A waveguide of width 3 with two bulges

x | 0 | 4 | 6 | 12 | 16 | 22
ceiling | 3 | 4 | 3 | 3 | 5 | 3
floor | 0 | 0 | 0 | 0 | 0 | 0

Two hard walls run straight between these heights, and level beyond them. Bound the eigenvalues λₙ of −∇² below the continuum.

Bounds are rounded outwards (lower ones down, upper ones up), and all levels with the potential V are rounded down. Gaps and percentages come from the printed numbers.

The continuum's edge is π²/9 = 1.096623. A cross-section of width w costs at least V = π²/w², so the lowest level of −f″ + Vf is a lower bound. Trial states f(x) times the local transverse ground state instead see W = V + (π²(a² + ab + b²)/3 + (a − b)²/4)/w², where a and b are the floor's and ceiling's slopes. So every level of −f″ + Wf is an upper bound (Born–Huang).

x | w | a, b | Ww²
0 to 4 | 3 to 4 | 0, 1/4 | 49π²/48 + 1/64 = 10.09
4 to 6 | 4 to 3 | 0, −1/2 | 13π²/12 + 1/16 = 10.75
6 to 12 | 3 | 0, 0 | π² = 9.870
12 to 16 | 3 to 5 | 0, 1/2 | 13π²/12 + 1/16 = 10.75
16 to 22 | 5 to 3 | 0, −1/3 | 28π²/27 + 1/36 = 10.26

At the energy edge − κ², the solution that decays on the left starts with f′/f = κ. By Sturm, a level lies lower exactly if f has a node or ends with f′/f < −κ. In unit steps, integrate with each step's least V at κ = 0.74, and with its largest W at κ = 0.64. The integration carries unrounded values.

to x | w there | least V | f′/f | largest W | f′/f
1 | 13/4 | 0.934 | 0.653 | 1.121 | 0.654
2 | 7/2 | 0.806 | 0.555 | 0.955 | 0.562
3 | 15/4 | 0.702 | 0.458 | 0.824 | 0.451
4 | 4 | 0.617 | 0.362 | 0.718 | 0.333
5 | 7/2 | 0.617 | 0.317 | 0.878 | 0.390
6 | 3 | 0.806 | 0.428 | 1.195 | 0.619
7 | 3 | 1.097 | 0.655 | 1.097 | 0.634
8 | 3 | 1.097 | 0.720 | 1.097 | 0.638
9 | 3 | 1.097 | 0.735 | 1.097 | 0.640
10 | 3 | 1.097 | 0.739 | 1.097 | 0.640
11 | 3 | 1.097 | 0.740 | 1.097 | 0.640
12 | 3 | 1.097 | 0.740 | 1.097 | 0.640
13 | 7/2 | 0.806 | 0.580 | 1.195 | 0.695
14 | 4 | 0.617 | 0.413 | 0.878 | 0.529
15 | 9/2 | 0.487 | 0.246 | 0.672 | 0.335
16 | 5 | 0.395 | 0.066 | 0.531 | 0.126
17 | 14/3 | 0.395 | −0.090 | 0.471 | −0.094
18 | 13/3 | 0.453 | −0.209 | 0.547 | −0.268
19 | 4 | 0.526 | −0.294 | 0.641 | −0.431
20 | 11/3 | 0.617 | −0.320 | 0.763 | −0.615
21 | 10/3 | 0.734 | −0.208 | 0.924 | −0.921
22 | 3 | 0.888 | 0.120 | 1.140 | −2.663

The first ends above −0.74 with no node, so no level is below 0.5490. The second ends below −0.64, so λ₁ ≤ 0.6871. These and finer steps give these levels, where with V only the first is a bound:

step | levels with V | with W
1 | 0.5565, 0.8208, 0.8547, 1.08697 | 0.6849, 0.9808, 1.0236
1/4 | 0.5867, 0.8620, 0.8993 | 0.6409, 0.9243, 0.9688
1/32 | 0.5966, 0.8755, 0.9132 | 0.6297, 0.9095, 0.9537

Cutting off a lead 1.5 widths down with a Robin wall of coefficient κ leaves a tail that costs at least its threshold minus κ². So λₙ is at least the smaller of that and the cut region's n-th level, which finite elements bound by Lehmann–Goerisch. The same functions, with tails that decay at the rate κ, give upper bounds. Binding is the edge minus the upper bound.

n | κ | lower | upper | binding/edge | gap/binding
1 | 0.6905 | 0.619712 | 0.619713 | 43.5% | 0.00021%
2 | 0.4453 | 0.898273 | 0.898274 | 18.1% | 0.00050%
3 | 0.3911 | 0.943556 | 0.943558 | 14.0% | 0.0013%

Neumann cuts at x = 0 and 22 leave level 4 at or above 1.136, so exactly three levels lie below the edge. Of the binding energies of the first three, in steps of 1/32, V gives 105%, 111% and 120%, and W gives 98%, 94% and 93%.